Ground-space overlaps and the gap of a qutrit chain with a matrix-product ground state

On an infinite chain with the states |0⟩, |1⟩, |2⟩, Ω has amplitudes ⋯A(s₁)A(s₂)⋯, where
A(0) = [[1,2], [1,1]]
A(1) = [[0,1], [1,−2]]
A(2) = [[2,1], [−1,−1]]
In H = Σhᵢ, each h projects 2 adjacent sites on the kernel of their density matrix in Ω. Bound the bulk gap Δ.

All bounds are rounded outwards (lower ones down, upper ones up). Percentages come from the printed bounds.

The entries of A(s₁)A(s₂) give the 2-site states that occur in Ω:
(1,1): 3|00⟩ + 2|01⟩ + |10⟩ + |11⟩ − |12⟩ + 3|20⟩ + |21⟩ + 3|22⟩
(1,2): 4|00⟩ − 3|01⟩ − |02⟩ + |10⟩ − 2|11⟩ − |12⟩ + 5|20⟩ + |22⟩
(2,1): 2|00⟩ + |01⟩ + |02⟩ − |10⟩ − 2|11⟩ + 4|12⟩ − 2|20⟩ − |21⟩ − |22⟩
(2,2): 3|00⟩ − |01⟩ + 5|11⟩ + 3|12⟩ − 3|20⟩ + |21⟩
They span 4 of 9 dimensions. Products of length 2 span all 2×2 matrices and 3 sites have exactly 4 zero-energy states. So on any longer stretch those differ only by their end indices, and Ω is the infinite chain's only one.

Lower bounds. Let εₘ be the least nonzero level of m consecutive terms with open ends. Terms more than 1 apart commute, so their products are ≥ 0, and ‖h‖ ≤ 1. Squaring the block and adding its translates, as Knabe did, then gives Δ ≥ (mεₘ − 1)/(m − 1). Gosset and Mozgunov's weights j(m + 1 − j) on the terms give (35/32)(ε₅ − 1/7) at m = 5. A semidefinite program also finds a γ for which H² − γH splits into positive m-term pieces and positive distant products, so Δ ≥ γ.
m | largest matrix | εₘ ≥ | Knabe | Gosset–Mozgunov | unknowns in the program | γ | seconds
2 | 27 | 0.1683 | none | none | 15 | fails (≈ −0.17) | 0.01
3 | 81 | 0.1867 | none | none | 276 | 0.231 | 0.08
4 | 243 | 0.2089 | none | 0.0105 | 3003 | 0.2520 | 10
5 | 729 | 0.2205 | 0.0256 | 0.0849 | – | not run | 0.6

The transfer map E(X) = ΣA(s)XA(s)ᵀ is [[5,4,4,6], [−1,−1,2,−1], [−1,2,−1,−1], [3,0,0,6]] on X₁₁,X₁₂,X₂₁,X₂₂. From (x + 3)(x − 9)(x² − 3x + 4) = 0 its top eigenvalue is λ = 9, with left eigenvector L = [[6,3], [3,10]] and right R = [[4,−1], [−1,4]]. The next in modulus is −3, so the correlation length is 0.910.

Inner products of n-site ground states are entries of Eⁿ:
E²: [[35,24,24,58], [−9,1,−8,−13], [−9,−8,1,−13], [33,12,12,54]]
E³: [[301,164,164,510], [−77,−53,−26,−125], [−77,−26,−53,−125], [303,144,144,498]]
E⁴: [[2707,1368,1368,4538], [−681,−307,−388,−1133], [−681,−388,−307,−1133], [2721,1356,1356,4518]]
E⁵: [[24413,12196,12196,40734], [−6109,−3193,−2950,−10189], [−6109,−2950,−3193,−10189], [24447,12240,12240,40722]]
They fix δ = ‖G_XY G_YZ − G_XYZ‖, where G projects on the zero-energy states of adjacent stretches X, Y, Z. Following Fannes, Nachtergaele and Werner, cover the chain by blocks XY of m terms, s = |X| = |Z| sites apart. Each is at least εₘ(1 − G), and those projectors add up to an operator with gap at least 1 − 2δ. Averaging over the s placements gives Δ ≥ (s/m)εₘ(1 − 2δ):
2+1+2 sites: δ ≤ 0.65, no bound
2+2+2 sites: δ ≤ 0.158, Δ ≥ (2/3)·0.1867·0.684 ≥ 0.0851
3+2+3 sites: δ ≤ 0.148, Δ ≥ (3/4)·0.2089·0.704 ≥ 0.110
3+3+3 sites: δ ≤ 0.0419, Δ ≥ (3/5)·0.2205·0.9162 ≥ 0.121
Nachtergaele's martingale method instead sorts an excitation by the leftmost site Z at which it leaves the ground space. If YZ has n sites and m terms, X is infinite and δ√n < 1, then Δ ≥ εₘ(1 − δ√n)²/m:
∞+2+1 sites: δ ≤ 0.164, δ√3 ≤ 0.285, Δ ≥ 0.1683·0.715²/2 ≥ 0.0430
∞+3+1 sites: δ ≤ 0.0474, δ√4 ≤ 0.095, Δ ≥ 0.1867·0.905²/3 ≥ 0.0509
∞+4+1 sites: δ ≤ 0.0128, δ√5 ≤ 0.029, Δ ≥ 0.2089·0.971²/4 ≥ 0.0492
∞+5+1 sites: δ ≤ 0.00413, δ√6 ≤ 0.011, Δ ≥ 0.2205·0.989²/5 ≥ 0.0431

One site has density matrix [[70,−5,2], [−5,70,14], [2,14,34]]/174. A single mode Σₓe^(ikx)(Oₓ − ⟨O⟩)Ω is orthogonal to Ω, so Δ is at most its energy f/S, where f and S are the Fourier sums over all x of ⟨O₀†HOₓ⟩ and of the connected Cₓ = ⟨O₀†Oₓ⟩. Cₓ and S come from unrounded values:
O | ⟨O⟩ | C₀, C₁, C₂ | f | k | S | Δ ≤
|0⟩⟨0| | 35/87 | 0.240, 0.0906, 0.00830 | 0.188 + 0.0922 cos k | 0 | 0.432 | 0.649
|0⟩⟨1| | −5/174 | 0.401, −0.0223, 0.00989 | 0.449 − 0.00374 cos k | π | 895/1827 | 0.925
|0⟩⟨2| | 1/87 | 0.195, −0.0216, 0.0125 | 0.2239 − 0.01258 cos k | π | 575/2088 | 0.859
|1⟩⟨0| | −5/174 | 0.401, −0.0223, 0.00989 | 0.443 + 0.00344 cos k | π | 895/1827 | 0.898
|1⟩⟨1| | 35/87 | 0.240, 0.0855, 0.0151 | 0.1625 + 0.04201 cos k | 0 | 0.4419 | 0.463
|1⟩⟨2| | 7/87 | 0.189, −0.0126, 0.00445 | 0.232 + 0.00294 cos k | π | 418/1827 | 1.01
|2⟩⟨0| | 1/87 | 0.402, −0.0216, 0.0125 | 0.582 + 0.00497 cos k | π | 0.482 | 1.20
|2⟩⟨1| | 7/87 | 0.396, −0.0126, 0.00445 | 0.622 + 0.0283 cos k | π | 796/1827 | 1.37
|2⟩⟨2| | 17/87 | 0.157, −20/68121, −0.0145 | 0.185 − 0.0187 cos k | π/3 | 0.182 | 0.966
Optimizing a plane wave of one tensor that replaces the A's on 1, 2, 3, 4, 5 sites (8, 24, 72, 216, 648 parameters, 2 s) gives Δ ≤ 0.286, 0.2568, 0.2547, 0.2545, 0.2544 at k = π.

So 0.2520 ≤ Δ ≤ 0.2544, a width of 0.94% of the upper bound. Overlapping blocks reach 48% of the upper bound, and the martingale method 20%.